Closing an energy window from both sides: 8 electrons in 8 orbitals of the molecule C=C=BF with its B–F bond stretched to 2.40 Å

The molecule C₂H₂BF (SMILES C=C=BF, with its heavy atoms numbered from the left), with its B–F bond stretched from 1.30 to 2.40 Å. It lies in the yz plane. Bond lengths in Å: C1–C2 1.32; C2–B 1.36. We keep 8 electrons in 8 delocalized RHF/6-31G orbitals, named by their main parts, and freeze the other 20. Filled in the mean field: 1 = py(F), 2 = σ(B–F), 3 = πx(C1–C2), 4 = πy(C2–B). Empty: 5 = px(B) − πx*(C1–C2), 6 = σ*(B–F), 7 = πy*(C2–B), 8 = px(B) + πx*(C1–C2).

H = Σ h_pq E_pq + ½ Σ (pq|rs)(E_pq E_rs − δ_qr E_ps), where E_pq = a_p†a_q + b_p†b_q, and a and b annihilate up and down electrons. Our bounds are for this finite model, defined by these rounded integrals, with h_pq = h_qp, (pq|rs) = (qp|rs) = (rs|pq) and all others zero. Repulsion integrals under 8 were replaced by their mean field. All energies are in millihartree.
h11 = −3289, h22 = −3158, h33 = −2154, h44 = −2309, h55 = −1992, h66 = −2604, h77 = −2039, h88 = −1871, h14 = 74, h17 = −58, h26 = 408, h35 = −223, h38 = 193, h47 = −24, h58 = −167
(11|11) = 887, (11|22) = 652, (11|33) = 130, (11|44) = 173, (11|55) = 169, (11|66) = 432, (11|77) = 184, (11|88) = 158, (22|22) = 637, (22|33) = 158, (22|44) = 217, (22|55) = 216, (22|66) = 480, (22|77) = 237, (22|88) = 200, (33|33) = 429, (33|44) = 355, (33|55) = 337, (33|66) = 209, (33|77) = 356, (33|88) = 410, (44|44) = 436, (44|55) = 329, (44|66) = 301, (44|77) = 436, (44|88) = 380, (55|55) = 366, (55|66) = 299, (55|77) = 338, (55|88) = 359, (66|66) = 515, (66|77) = 332, (66|88) = 274, (77|77) = 456, (77|88) = 393, (88|88) = 431
(12|12) = 35, (16|16) = 14, (26|26) = 174, (27|27) = 9, (34|34) = 12, (35|35) = 85, (37|37) = 9, (38|38) = 92, (45|45) = 9, (46|46) = 14, (47|47) = 126, (48|48) = 10, (56|56) = 22, (57|57) = 9, (58|58) = 107, (67|67) = 28, (68|68) = 18, (78|78) = 15
(11|14) = −56, (11|17) = 30, (11|26) = −237, (11|35) = 29, (11|47) = −38, (11|58) = 44, (22|14) = −32, (22|17) = 14, (22|26) = −161, (22|35) = 44, (22|47) = −55, (22|58) = 66, (33|14) = 14, (33|26) = 40, (33|35) = −27, (33|38) = −57, (33|47) = 85, (33|58) = −69, (44|14) = 18, (44|26) = 66, (44|35) = 52, (44|38) = −68, (44|47) = 39, (44|58) = 21, (55|14) = 12, (55|26) = 66, (55|38) = 14, (55|47) = −10, (66|14) = −8, (66|26) = 9, (66|35) = 71, (66|47) = −86, (66|58) = 103, (77|14) = 17, (77|26) = 76, (77|35) = 52, (77|38) = −67, (77|47) = 32, (77|58) = 28, (88|14) = 14, (88|26) = 59, (88|35) = 8, (88|38) = −61, (88|47) = 60, (88|58) = −27
(12|16) = −21, (14|26) = 25, (17|26) = −16, (17|47) = 8, (24|46) = 8, (24|67) = −10, (25|56) = 13, (25|68) = 11, (26|35) = 21, (26|47) = −24, (26|58) = 29, (27|46) = −10, (27|67) = 16, (28|56) = 11, (28|68) = 10, (34|78) = −11, (35|38) = −42, (35|47) = −27, (35|58) = 80, (37|48) = −9, (38|47) = −57, (45|78) = −8, (46|67) = −19, (47|58) = −68, (56|68) = 19

We want a narrow window on the energy E of the lowest singlet. Is the lower bound or the trial state more at fault? The variational 2-RDM (two-electron reduced density matrix) lower bound, or bootstrap, is a semidefinite program. Its unknowns are the one- and two-body moments (expectation values), and it minimizes ⟨H⟩ under conditions that the true state meets. The moments that it finds, the minimizer, need not be those of any state. They can be taken real, and averaged over spin rotations and the changes of orbitals' signs that leave H unchanged. We start with the sum rules ⟨N⟩ = 8, ⟨E_pq N⟩ = 8⟨E_pq⟩ and ⟨S²⟩ = 0, and with ⟨O†O⟩ ≥ 0 for every O that removes two electrons (the P condition), adds two (Q) or moves one (G). At each step we try further conditions, going on to larger ones, up to a limit, if none gains much. We shortlist them by their results, and from that list keep the cheapest that gains at least three quarters as much as the best. We then try some larger trial states, and take the smallest that would gain more than that condition did. As if full CI were out of reach, we allow at most 1499 coefficients.

For orbital 1, say, α1 = a1†a1, β1 = b1†b1, α1′ = 1 − α1, n1 = E11, m1 = 2 − n1, and z1 and d1 project on zero and double occupation. A configuration lists the number of electrons in each orbital. The upper bound comes from a cheap configuration-interaction (CI) trial state, here CI in the configurations 22220000, 20220200, 22200020, 22022000, 22110011, 22020002, 22021001, 22111010, 21121100 and 21210110, at −12882.240. Its main configurations, with their weights rounded down, are 22220000 89.1%, 20220200 4.6%, 22200020 2.0%, 22022000 1.5%, 22021001 0.88%, 22110011 0.60%. We start from the minimizer's likeliest configuration, and add others, now and later, in order of their gains in perturbation theory. Numbers are computed in floating point unless they are called proved. Proved bounds are rounded outwards. Unproved energies and gains can be off by 1 in their last digit, as we round them so that they add up. Working uses the printed numbers, an expectation value given without working uses the unrounded moments, and a 0 may be a small number rounded.

Step 1. P, Q and G give −12915.027, which leaves a gap of 32.787. We show a few of the moments, rounded, in units of 10⁻⁴. We mostly pick ones that differ a lot from the trial state's, or that a test below depends on.
moment | meaning | trial state | minimizer
d7 | πy*(C2–B) doubly occupied | 200 | 292
m2 | holes in σ(B–F) | 970 | 2029
n6 | electrons in σ*(B–F) | 970 | 2135
m2m4 | holes in σ(B–F) times holes in πy(C2–B) | 32 | 806
m2n6 | holes in σ(B–F) times electrons in σ*(B–F) | 1900 | 3771
m4n7 | holes in πy(C2–B) times electrons in πy*(C2–B) | 919 | 1501
E62 | an electron from σ(B–F) to σ*(B–F) | 0 | 1412
Against the trial state, the minimizer changes the terms of H that move no electrons by +72.68. Among the others, it saves most on moving an electron from σ(B–F) to σ*(B–F) (−27.17), then a pair from σ(B–F) to σ*(B–F) (−22.59), then a pair from πx(C1–C2) to orbital 5 (−8.48).
With K = n5 + n6 + n7 + n8 electrons excited, ⟨K(K − 1)⟩/⟨K⟩ would be 1 for double excitations alone. It is 1.00 in the trial state and 2.18 in the minimizer, whose excitations come in larger bunches.

Erdahl's T1 condition is ⟨O†O + OO†⟩ ≥ 0 for any sum O of products of three annihilators. The three-body terms cancel. T2 is like T1, but for products of a creator followed by two annihilators. The negative eigenvalues of the whole T1 matrix, over spin orbitals, add up to −4767 in those units, with most weight on products of the orbitals 267 (9%), 345 (7%), 348 (5%) and 228 (5%). Those of T2 add up to −25325, led by 2†36 (5%), 6†28 (4%), 2†26 (3%) and 6†26 (3%).

To find the numbered tests, we scan thousands of simple inequalities at the minimizer, and pick a few that it breaks, favouring short ones with a large estimated gain.

(1) X = m4 − n7, or 2 less the electrons in πy(C2–B) and πy*(C2–B), takes integer values, so X² ≥ X.
⟨X⟩ = ⟨m4 − n7⟩ = 1034 − 820 = 214
⟨X²⟩ = ⟨m4 + n7 + 2 z4 + 2 d7 − 2 m4n7⟩ = 1034 + 820 + 2(304) + 2(292) − 2(1501) = 44
⟨½X(X − 1)⟩ = ½(44) − ½(214) = −85, which is impossible. The trial state gives 0.

(2) This tests the amplitude for moving two electrons from πy(C2–B) and σ*(B–F) to σ(B–F) and πy*(C2–B) with the T2 operators u = b4†a2b6, v = b4†b2a6 and w = b7†a6b6, writing (u,v) for ⟨u†v + vu†⟩.
(u,u) = ⟨α2β4′β6 + α2′β4β6′⟩ = ⟨α2′ − α2′β4′ − α2′β6 + β4′β6⟩ = 1015 − 240 − 872 + 172 = 75
(v,v) = ⟨β2β4′α6 + β2′β4α6′⟩ = ⟨β2′ − β2′β4′ − β2′α6 + β4′α6⟩ = 1015 − 163 − 872 + 167 = 147
(w,w) = ⟨α6β6β7′ + α6′β6′β7⟩ = ⟨β7 + α6β6 − α6β7 − β6β7⟩ = 410 + 884 − 130 − 88 = 1076
(u,v) = ⟨−a2†b6†b2a6⟩ = −142
(u,w) = ⟨−a2†b7†b4a6⟩ = −86
(v,w) = ⟨−b2†b7†b6b4⟩ = −201
For O = 4u + 4v + w, (O,O) = 16(75) + 16(147) + 1076 + 32(−142) + 8(−86) + 8(−201) = −2212, which is impossible. The trial state gives 130.

Braces limit O to some orbitals. Three sets in braces give the orbitals for each of O's three factors. Doublet or quartet limits O to that spin. We can ask that a few orbitals have a positive reduced density matrix, with only the electron numbers and spins that the other orbitals can complete. Its higher moments are new unknowns, shared with any other condition on those orbitals.
A condition's cost is its number of Lagrange multipliers: one for an equation or inequality, and r(r + 1)/2 for each spin block with r rows, which makes 6304 for P, Q and G. Its least eigenvalue is that of its matrix at the current minimizer, in the moments' units, with a row for each distinct product of operators. Its gain is the rise in the bound when we add it and solve again. A density matrix has a row for each allowed state. Higher moments are chosen to make the least eigenvalue as large as possible, even where kept conditions share them.
To search for good orbitals for a type of condition, we estimate the gains of many choices, solve with up to three of the most promising, and list the best. Other candidates may just take the orbitals of a numbered test. In all we solve with 10 conditions, and list 7.
condition | cost | least eigenvalue | gain
(2) alone | 1 | – | 0.470
T2 on {4,7}†{6}{2,6} | 24 | −74 | 0.585
(1) for every choice of orbitals | 28 | – | 0.320
T1 on {2,4,6,7} | 220 | −129 | 1.184
density matrices of {2,4,6}, {2,6,8}, {3,5,7} and {3,5,8} | 420 | −13 | 1.945
T2 on {2,4,6} | 423 | −81 | 0.432
quartet T2 on {2,4,5,6,7} | 1275 | −104 | 1.733
We keep the density matrices of {2,4,6}, {2,6,8}, {3,5,7} and {3,5,8}, and the gap falls to 30.842.

We can also lower the upper bound. The trial state has 14 coefficients, one for each spin-adapted configuration, and we try some with more.
trial state | coefficients | fall in energy
the same CI with 21220100, 20200220, 20022200 and 22012010 added | 18 | 12.107
the same CI with 21220100, 20200220, 20022200, 22012010, 20110211, 22002020, 20020202 and 22120001 added | 23 | 14.496
CI with no singly occupied orbital (DOCI) | 70 | −12.537
CI with at most two singly occupied orbitals | 630 | 7.493
We move to the same CI with 21220100, 20200220, 20022200 and 22012010 added, at −12894.347, and the gap falls to 18.735.

Step 2.
moment | meaning | trial state | minimizer
d7 | πy*(C2–B) doubly occupied | 225 | 296
m2m3 | holes in σ(B–F) times holes in πx(C1–C2) | 56 | 1216
m3n6 | holes in πx(C1–C2) times electrons in σ*(B–F) | 56 | 1213
m4n7 | holes in πy(C2–B) times electrons in πy*(C2–B) | 1037 | 1439
E62 | an electron from σ(B–F) to σ*(B–F) | 1213 | 1401
⟨K(K − 1)⟩/⟨K⟩ is 1.89, against 1.03 in the trial state.

The negative eigenvalues of T1 add up to −3475, led by 348 (10%), 256 (8%), 347 (7%) and 267 (6%). Those of T2 add up to −17517, led by 2†26 (3%), 6†26 (3%), 6†25 (3%) and 2†36 (2%).

(3) This tests the amplitude for moving two electrons from πy(C2–B) and σ*(B–F) to σ(B–F) and πy*(C2–B) with the T2 operators u = b7†a4a7, v = b6†a2a7 and w = b8†a3a7.
(u,u) = ⟨α4α7β7′ + α4′α7′β7⟩ = ⟨α7 − α4′α7 + α4′β7 − α7β7⟩ = 395 − 391 + 328 − 296 = 36
(v,v) = ⟨α2β6′α7 + α2′β6α7′⟩ = ⟨α7 + α2′β6 − α2′α7 − β6α7⟩ = 395 + 860 − 95 − 119 = 1041
(w,w) = ⟨α3α7β8′ + α3′α7′β8⟩ = ⟨α7 − α3′α7 + α3′β8 − α7β8⟩ = 395 − 90 + 146 − 86 = 365
(u,v) = ⟨−a2†b7†b6a4⟩ = −266
(u,w) = ⟨−a4†b8†b7a3⟩ = −105
(v,w) = ⟨−a2†b8†b6a3⟩ = 25
For O = 4u + v + w, (O,O) = 16(36) + 1041 + 365 + 8(−266) + 8(−105) + 2(25) = −936, which is impossible. The trial state gives 344.

(4) X = α3′ + α4′ − α7 − α8 takes integer values, so X(X − 1) ≥ 0.
⟨½X(X − 1)⟩ = ⟨α7 + α8 + α3′α4′ − α3′α7 − α3′α8 − α4′α7 − α4′α8 + α7α8⟩ = 395 + 194 + 57 − 90 − 189 − 391 − 64 + 52 = −36, which is impossible. The trial state gives 12.6. Mixing in 36/48.6 ≈ 74% of the trial state would repair it, so alone it can close at most that much of the gap.

We solve with 11 conditions, and list 8.
condition | cost | least eigenvalue | gain
(4) alone | 1 | – | 0.120
T2 on {6,7,8}†{7}{2,3,4} | 216 | −52 | 0.589
T2 on {2,3,6} | 423 | −130 | 0.112
T1 on {1,2,4,6,7} | 875 | −95 | 1.337
density matrix of {3,4,7,8} | 945 | −1.1 | 1.436
quartet T2 on {2,4,5,6,7} | 1275 | −89 | 1.353
density matrices of {2,4,6,7} and {3,4,7,8} | 1890 | −2.8 | 3.513
T1 on {2,6}{3,4,6,7}{3,4,5,7,8} | 1929 | −90 | 0.965
We keep the density matrices of {2,4,6,7} and {3,4,7,8}, and the gap falls to 15.222.

trial state | coefficients | fall in energy
the same CI with 20021201 and 20110211 added | 21 | 1.723
the same CI with 20021201, 20110211, 22120001 and 20020202 added | 23 | 3.051
CISD (up to two electrons moved from 22220000) | 153 | −3.264
multireference CISD (up to two electrons moved from 22220000, 20220200 or 22200020) | 366 | 6.450
We move to multireference CISD (up to two electrons moved from 22220000, 20220200 or 22200020), at −12900.797, and the gap falls to 8.772.

Step 3.
moment | meaning | trial state | minimizer
m2m3 | holes in σ(B–F) times holes in πx(C1–C2) | 136 | 1217
m3n6 | holes in πx(C1–C2) times electrons in σ*(B–F) | 136 | 1275
n5n6 | electrons in orbital 5 times electrons in σ*(B–F) | 93 | 1053
E74 | an electron from πy(C2–B) to πy*(C2–B) | 312 | 489
E53² | a pair from πx(C1–C2) to orbital 5 | −2745 | −3426
Against the trial state, the minimizer changes the terms of H that move no electrons by +24.57. Among the others, it saves most on moving an electron from πy(C2–B) to πy*(C2–B) (−6.11), then a pair from πx(C1–C2) to orbital 5 (−5.80), then an electron from σ(B–F) to σ*(B–F) (−5.63).
⟨K(K − 1)⟩/⟨K⟩ is 1.84, against 1.10 in the trial state.

The negative eigenvalues of T1 add up to −2065, led by 256 (6%), 345 (6%), 366 (6%) and 225 (5%). Those of T2 add up to −11505, led by 6†25 (5%), 6†26 (4%), 2†26 (4%) and 2†36 (4%).

T2′ extends T2 by letting each of its two squares add its own single annihilators, on any of the same orbitals, to O.
We solve with 17 conditions, and list 9. From a long list like this one we also drop some at random, but never the best of all.
condition | cost | least eigenvalue | gain
density matrices of {1,4,7}, {2,3,6}, {2,3,8} and {2,5,6} | 420 | −14 | 0.416
T2′ on {2,3,6} | 606 | −231 | 0.122
T1 on {3,4,5,7,8} | 875 | −29 | 0.501
density matrix of {3,4,7,8} | 945 | 0 | 0.000
T1 on {3,4,5,6,7,8} | 2695 | −33 | 0.569
T2′ on {2,3,5,8} | 2928 | −194 | 0.251
T2′ on {3,4,5,7,8} | 10455 | −89 | 1.397
quartet T2 on {2,3,4,5,6,7,8} | 10878 | −127 | 1.054
all of T1 | 15792 | −118 | 1.196
The last addition has cut the gain of the density matrix of {3,4,7,8} from 1.436 to 0.000. We keep T2′ on {3,4,5,7,8}, and the gap falls to 7.375.

trial state | coefficients | fall in energy
the same CI with 22012010, 21021101 and 21020102 added | 370 | 1.821
the same CI with 22012010, 21021101, 21020102, 21022100, 22011011, 20101220, 21012110 and 21110111 added | 381 | 2.718
CISDT (up to three electrons moved from 22220000) | 569 | −6.285
CISDTQ (up to four electrons moved from 22220000) | 1195 | 3.033
We move to the same CI with 22012010, 21021101 and 21020102 added, at −12902.618, and the gap falls to 5.554.

Step 4.
moment | meaning | trial state | minimizer
z2 | σ(B–F) empty | 773 | 806
m2m3 | holes in σ(B–F) times holes in πx(C1–C2) | 168 | 1146
m3n6 | holes in πx(C1–C2) times electrons in σ*(B–F) | 168 | 1227
E62 | an electron from σ(B–F) to σ*(B–F) | 1359 | 1393
E52E65 | electrons from σ(B–F) to orbital 5 and from orbital 5 to σ*(B–F) | −13 | −121
⟨K(K − 1)⟩/⟨K⟩ is 1.72, against 1.11 in the trial state.

The negative eigenvalues of T1 add up to −1377, led by 256 (9%), 366 (7%), 225 (7%) and 236 (7%). Those of T2 add up to −8342, led by 6†25 (6%), 6†26 (5%), 2†26 (5%) and 2†36 (4%).

(5) This tests the amplitude for moving an electron from σ(B–F) to σ*(B–F) with the T2 operators u = b2†a2a6, v = b5†a2a5 and w = b4†a2a7.
(u,u) = ⟨α2β2′α6 + α2′β2α6′⟩ = ⟨α2′ − α2′β2′ − α2′α6 + β2′α6⟩ = 975 − 806 − 956 + 829 = 42
(v,v) = ⟨α2α5β5′ + α2′α5′β5⟩ = ⟨α5 − α2′α5 + α2′β5 − α5β5⟩ = 433 − 262 + 213 − 319 = 65
(w,w) = ⟨α2β4′α7 + α2′β4α7′⟩ = ⟨α2′ − α2′β4′ − α2′α7 + β4′α7⟩ = 975 − 74 − 53 + 276 = 1124
(u,v) = ⟨−a6†b5†b2a5⟩ = 51
(u,w) = ⟨−a7†b2†b4a6⟩ = −180
(v,w) = ⟨−a7†b5†b4a5⟩ = −1
For O = 7u − 4v + w, (O,O) = 49(42) + 16(65) + 1124 − 56(51) + 14(−180) − 8(−1) = −1146, which is impossible. The trial state gives 1522. So alone it can close at most 1146/2668 ≈ 43% of the gap.

We solve with 9 conditions, and list 8.
condition | cost | least eigenvalue | gain
(5) alone | 1 | – | 0.037
(5) with any coefficients | 6 | −19 | 0.040
density matrices of {1,4,7}, {2,3,6}, {2,3,8} and {2,5,6} | 420 | −13 | 0.325
T1 on {1,2,3,5,6,7} | 2695 | −75 | 0.205
T2 on {2,3,5,6,8} | 9150 | −229 | 0.466
all of T1 | 15792 | −104 | 0.598
quartet T2 | 25200 | −104 | 0.640
T2 on {1,2,4,5,6,7} | 27531 | −180 | 0.423
We keep all of T1, and the gap falls to 4.956.

trial state | coefficients | fall in energy
the same CI with 21022100, 20012210 and 20101220 added | 373 | 0.716
the same CI with 21022100, 20012210, 20101220, 22011011, 22010012, 21110111, 21012110 and 20002220 added | 384 | 1.360
CISDTQ (up to four electrons moved from 22220000) | 1195 | 1.212
We move to the same CI with 21022100, 20012210 and 20101220 added, at −12903.334, and the gap falls to 4.240.

Step 5.
moment | meaning | trial state | minimizer
m2m3 | holes in σ(B–F) times holes in πx(C1–C2) | 207 | 641
m3n6 | holes in πx(C1–C2) times electrons in σ*(B–F) | 207 | 637
n5n6 | electrons in orbital 5 times electrons in σ*(B–F) | 148 | 426
E62 | an electron from σ(B–F) to σ*(B–F) | 1414 | 1417
E83E74 | electrons from πx(C1–C2) to orbital 8 and from πy(C2–B) to πy*(C2–B) | 1540 | 1720
Against the trial state, the minimizer changes the terms of H that move no electrons by +10.88. Among the others, it saves most on moving two electrons from πx(C1–C2) and πy(C2–B) to πy*(C2–B) and orbital 8 (−2.17), then an electron from σ(B–F) to σ*(B–F) (−1.97), then a pair from πx(C1–C2) to orbital 5 (−1.53).
⟨K(K − 1)⟩/⟨K⟩ is 1.40, against 1.13 in the trial state.

The whole T1 matrix has hardly any negative part. The negative eigenvalues of T2 add up to −1425, led by 2†26 (11%), 6†26 (11%), 7†47 (3%) and 2†22 (3%).

condition | cost | least eigenvalue | gain
density matrices of {1,2,3}, {1,2,4}, {1,2,5} and {1,2,6} | 420 | 0 | 0.000
quartet T2 | 25200 | −20 | 0.242
T2′ on {1,2,3,5,6,7} | 30201 | −73 | 0.368
We keep T2′ on {1,2,3,5,6,7}, and the gap falls to 3.872.

trial state | coefficients | fall in energy
the same CI with 21012110, 21110111 and 22010012 added | 381 | 0.480
the same CI with 21012110, 21110111, 22010012, 22011011, 20000222, 21111110, 20001221 and 21010112 added | 392 | 0.816
CISDTQ (up to four electrons moved from 22220000) | 1195 | 0.496
We move to the same CI with 21012110, 21110111 and 22010012 added, at −12903.814, and the gap falls to 3.392.

We stop here, as the conditions' gains have become small next to their total so far.

These five additions cost 58758. Leaving out each addition in turn would lose 0.005, 0.638, 0.764, 0.284 and 0.368. For comparison, with the last trial state, P, Q and G would leave 6.047 with all of T1 at a cost of 15792, or 1.334 with all of T2′ at a cost of 164856.

For the conditions that we kept, the Lagrange multipliers write H as a constant plus terms with nonnegative expectation values (a sum-of-squares certificate, too long to print). Rounding them and the trial state, checking in exact arithmetic and rounding the result outwards proves −12907.207 ≤ E ≤ −12903.813.
Evaluating the certificate in the trial state shows where the remaining gap is, rounded so as to add up: 0.387 in P, 0.142 in Q, 1.477 in G, 0.021 in the density matrices of {2,4,6}, {2,6,8}, {3,5,7} and {3,5,8}, 0.350 in the density matrices of {2,4,6,7} and {3,4,7,8}, 0.464 in T2′ on {3,4,5,7,8}, 0.244 in all of T1 and 0.307 in T2′ on {1,2,3,5,6,7}. Full CI, which is affordable here, gives −12904.545, so 0.731 of the gap is the trial state's own error.